The magnetization curve of a spin-½ Heisenberg strip with three sites, two triangles and five squares per cell

Each cell n ∈ ℤ has spins aₙ, bₙ and cₙ of length ½ (ħ = 1), and

H = H₀ − h Sᶻ_total, with H₀ = Σₙ [aₙ·bₙ + aₙ·cₙ + cₙ·bₙ₊₁ + aₙ·aₙ₊₁ + bₙ·bₙ₊₁ + bₙ·aₙ₊₁ + cₙ·cₙ₊₁].

Bound M, the ground state's Sᶻ per cell, for h ≥ 0.

Bounds on energies, M and h are rounded outwards (lower ones down, upper ones up). Widths come from the printed bounds.

Let e(h) be the ground-state energy per cell. At h = 2.4, the translates of

K = a₂·b₂ + a₂·c₂ + c₁·b₂ + a₂·a₃ + b₁·b₂ + 0.5 b₁·a₂ + 0.5 b₂·a₃ + c₁·c₂ − 1.75 aᶻ₂ − 0.65 aᶻ₃ − 0.5 bᶻ₁ − 1.9 bᶻ₂ − 1.2 cᶻ₁ − 1.2 cᶻ₂

add up to H. The lowest sectors of K begin at −3.0142 for total Sᶻ = 0 (20 states), −3.003 for 1 (15), −2.768 for 2 (6) and −1.85 for 3 (1). So e(2.4) ≥ −3.015.

Below, L ≤ e comes in the same way from clusters of up to ten spins, with the best added operator that cancels between translates. These are separate certificates, which are not printed, and L(2.4) = −2.675 improves on the bound from K. A matrix-product state with ⟨H₀⟩ ≤ ε and magnetization m (both rounded safely) gives e ≤ U = ε − hm, rounded up. Reversing all spins shows that M ≥ 0 for h > 0. A ground state at h is a trial state at h′, so (h′ − h)M ≤ U(h) − L(h′), and the best h′ on each side gives the last column. A cluster certificate proves M = 1.5 for h > 4.025.

h | ε | m | U | L | proved M
0 | −1.9 | 0 | −1.9 | −1.966 | within ±0.14
0.4 | −1.8868 | 0.0657 | −1.913 | −1.978 | 0 to 0.23
0.8 | −1.8357 | 0.1487 | −1.9546 | −2.012 | 0 to 0.35
1.2 | −1.7028 | 0.2803 | −2.0391 | −2.092 | 0.07 to 0.49
1.6 | −1.4986 | 0.426 | −2.1802 | −2.237 | 0.22 to 0.62
2 | −1.2653 | 0.556 | −2.3773 | −2.429 | 0.35 to 0.75
2.4 | −0.9407 | 0.7038 | −2.6298 | −2.675 | 0.50 to 0.88
2.8 | −0.5501 | 0.8539 | −2.941 | −2.981 | 0.66 to 1.01
3.2 | −0.073 | 1.0129 | −3.3142 | −3.344 | 0.83 to 1.17
3.6 | 0.4469 | 1.1659 | −3.7503 | −3.779 | 1.01 to 1.27
4 | 1.3753 | 1.4066 | −4.2511 | −4.2573 | 1.18 to 1.498
4.4 | 1.75 | 1.5 | −4.85 | −4.85 | 1.5

The trial magnetization rises at every step of this grid until it saturates.

At h = 2, the rows 1.2 and 2.4 give (−2.092 + 2.3773)/0.8 ≤ M ≤ (−2.3773 + 2.675)/0.4. That interval depends on the cluster (a run of sites in the order a₁, b₁, c₁, a₂, …) as follows.

best of up to three clusters of each length, by the sum of both L | L(1.2) | L(2.4) | M(2) | width, as a part of saturation | time
a₁…c₂ | −2.486 | −2.918 | 0 to 1.36 | 91% | 0.2 s
c₁…c₃ | −2.327 | −2.841 | 0.06 to 1.16 | 73% | 0.2 s
a₁…b₃ | −2.188 | −2.743 | 0.23 to 0.92 | 46% | 0.5 s
a₁…c₃ | −2.112 | −2.693 | 0.33 to 0.79 | 31% | 2 s
first table (up to 10 spins) | −2.092 | −2.675 | 0.35 to 0.75 | 27% | 12 s

The rounded table can't prove an exactly flat plateau, but it limits how wide one can be. A state of magnetization M has ⟨H₀⟩ ≥ L + hM for every row of the first table. To be a ground state it must lie at or below every trial energy, which is possible only between the fields listed here for chosen values of M.

M | ⟨H₀⟩ ≥ | lowest h | highest h
0 | −1.966 | 0 | (−1.8357 + 1.966)/0.1487 ≤ 0.88
1/2 | −1.429 | (−1.429 + 1.7028)/(0.5 − 0.2803) ≥ 1.24 | (−0.9407 + 1.429)/(0.7038 − 0.5) ≤ 2.40
1 | −0.144 | (−0.144 + 0.5501)/(1 − 0.8539) ≥ 2.77 | (0.4469 + 0.144)/(1.1659 − 1) ≤ 3.57